Barta bounds for the 2pπ level of ON¹⁴⁺ at R = 0.5

An electron in ℝ³ has H = −½Δ − 8/r_A − 7/r_B in atomic units, with A and B fixed 0.5 apart. With ξ = (r_A+r_B)/0.5 and η = (r_B−r_A)/0.5, 2pπ is ρe^(iφ)f(ξ)g(η), in cylindrical ρ and φ, where f has no node and g has no node. We enclose its energy E without any integral.

Bounds are rounded outwards (lower ones down, upper ones up). Gaps come from the printed bounds.

The atomic ψ = ρe^(iφ)exp(−4r_A) has Hψ/ψ = −8 − 7/r_B, which has no floor. With both cusps, ρe^(iφ)exp(−4r_A − (7/2)r_B) has Hψ/ψ = −113/8 − 14cos θ, where AB subtends θ at the electron, so −225/8 ≤ E ≤ −1/8.

For E = −8p², 2r_Ar_B(H−E) acts on fg as the sum of
X = −(ξ²−1)∂² − 4ξ∂ + p²(ξ²−1) − 7.5ξ and Y = −(1−η²)∂² + 4η∂ + p²(1−η²) − 0.5η.
X's lowest eigenvalue α and Y's lowest β grow with p and cancel at 2pπ, so α + β ≥ 0 at some p proves E ≥ −8p². By Barta's inequality they lie within the ranges of Xf/f and Yg/g for positive trial functions.

From below, take p = 1.6, t = (ξ−1)/(ξ+1) in [0,1), and f = (ξ+1)^(0.35) e^(−1.6ξ)h(t). Then Xf/f has the term (3.2×2.35 − 7.5)ξ ≥ 0.02, and the rest is −1.82 − 0.4725t − [t(1−t)²h″ + (2 − 7.7t − 0.7t²)h′]/h. Put h = exp(∫v dt) with v = 0.06. That makes the rest
−1.94 − 0.0141t + 0.0492t² − 0.0036t³,
whose turning and end values are −1.9400 at t = 0, −1.9410 at 0.15 and −1.9085 at 1. Adding the ξ term's 0.02, α ≥ −1.922.
Put g = exp(∫v dη) with v = 0.16 + 0.54η. Then Yg/g = 2.56 − 0.5η − 2.56η² − (1−η²)(0.5656 + 0.1728η + 0.2916η²) + 4η(0.16 + 0.54η)
= 1.9944 − 0.0328η − 0.126η² + 0.1728η³ + 0.2916η⁴,
whose turning and end values are 2.0200 at η = −1, 1.9664 at −0.70, 1.9963 at −0.11, 1.9792 at 0.36 and 2.3000 at 1. So β ≥ 1.966, α + β ≥ 0.044, and E ≥ −8(1.6)² ≥ −20.48. Here and below, coefficients are shown rounded, but each step and value uses the exact ones.

From above, take p = 1.58, and f = (ξ+1)^(0.37) e^(−1.58ξ)h(t). Then Xf/f has the term (3.16×2.37 − 7.5)ξ ≤ −0.0108, and the rest is −1.9092 − 0.5069t − [t(1−t)²h″ + (2 − 7.58t − 0.74t²)h′]/h. Put h = exp(∫v dt) with v = 0.06. That makes the rest
−2.0292 − 0.0557t + 0.0516t² − 0.0036t³,
whose turning and end values are −2.0292 at t = 0, −2.0449 at 0.57 and −2.0369 at 1. Adding the ξ term's −0.0108, α ≤ −2.040.
Put g = exp(∫v dη) with v = 0.13 + 0.49η. Then Yg/g = 2.4964 − 0.5η − 2.4964η² − (1−η²)(0.5069 + 0.1274η + 0.2401η²) + 4η(0.13 + 0.49η)
= 1.9895 − 0.1074η − 0.2696η² + 0.1274η³ + 0.2401η⁴,
whose turning and end values are 1.9400 at η = −1, 1.9324 at −0.89, 1.9996 at −0.19, 1.8832 at 0.68 and 1.9800 at 1. So β ≤ 2.000, α + β ≤ −0.04, and E ≤ −8(1.58)² ≤ −19.97.

At p = 1.6, α's floor −1.922 becomes −2.28 without the coefficient 0.06. At p = 1.6, β's floor 1.966 becomes 1.63 without the coefficient 0.16 and −0.14 without the coefficient 0.54. Without (ξ+1)^(0.35), Xf/f would fall like −1.1ξ and give no bound.

Tuning p and the polynomials in the two exponents, of the listed degrees in t and η, gives these bounds on E. It starts from a fit to the finite-difference results below. The slack is how far the floors lie under α and β at the true p.
degrees | lower | upper | gap/(−E) | slack under α, β | time
0, 0 | −30.7 | −18.5 | 60% | 0.4, 2 | 5 ms
0, 1 | −28.2 | −18.6 | 47% | 0.4, 2 | 40 ms
1, 2 | −20.31 | −20.10 | 1.0% | 0.0007, 0.02 | 60 ms
1, 3 | −20.28 | −20.14 | 0.69% | 0.0007, 0.01 | 80 ms
2, 4 | −20.2460 | −20.2377 | 0.041% | 3×10⁻⁵, 0.002 | 80 ms
3, 6 | −20.24100 | −20.24061 | 0.0019% | <10⁻⁶, 7×10⁻⁵ | 0.1 s
4, 8 | −20.240843 | −20.240825 | 8.9×10⁻⁵% | <10⁻⁶, 4×10⁻⁶ | 0.1 s

Finite differences, uncertified, give E ≈ −20.2408 and α = −β ≈ −1.976. At degree 2, the best Yg/g touches its floor at −0.69 (weight 0.28) and 0.40 (weight 0.72), the weights being the Lagrange multipliers of the search for the highest floor. As a distribution these have ⟨η⟩ = 0.09 and ⟨η²⟩ = 0.25, against the true 0.07 and 0.23.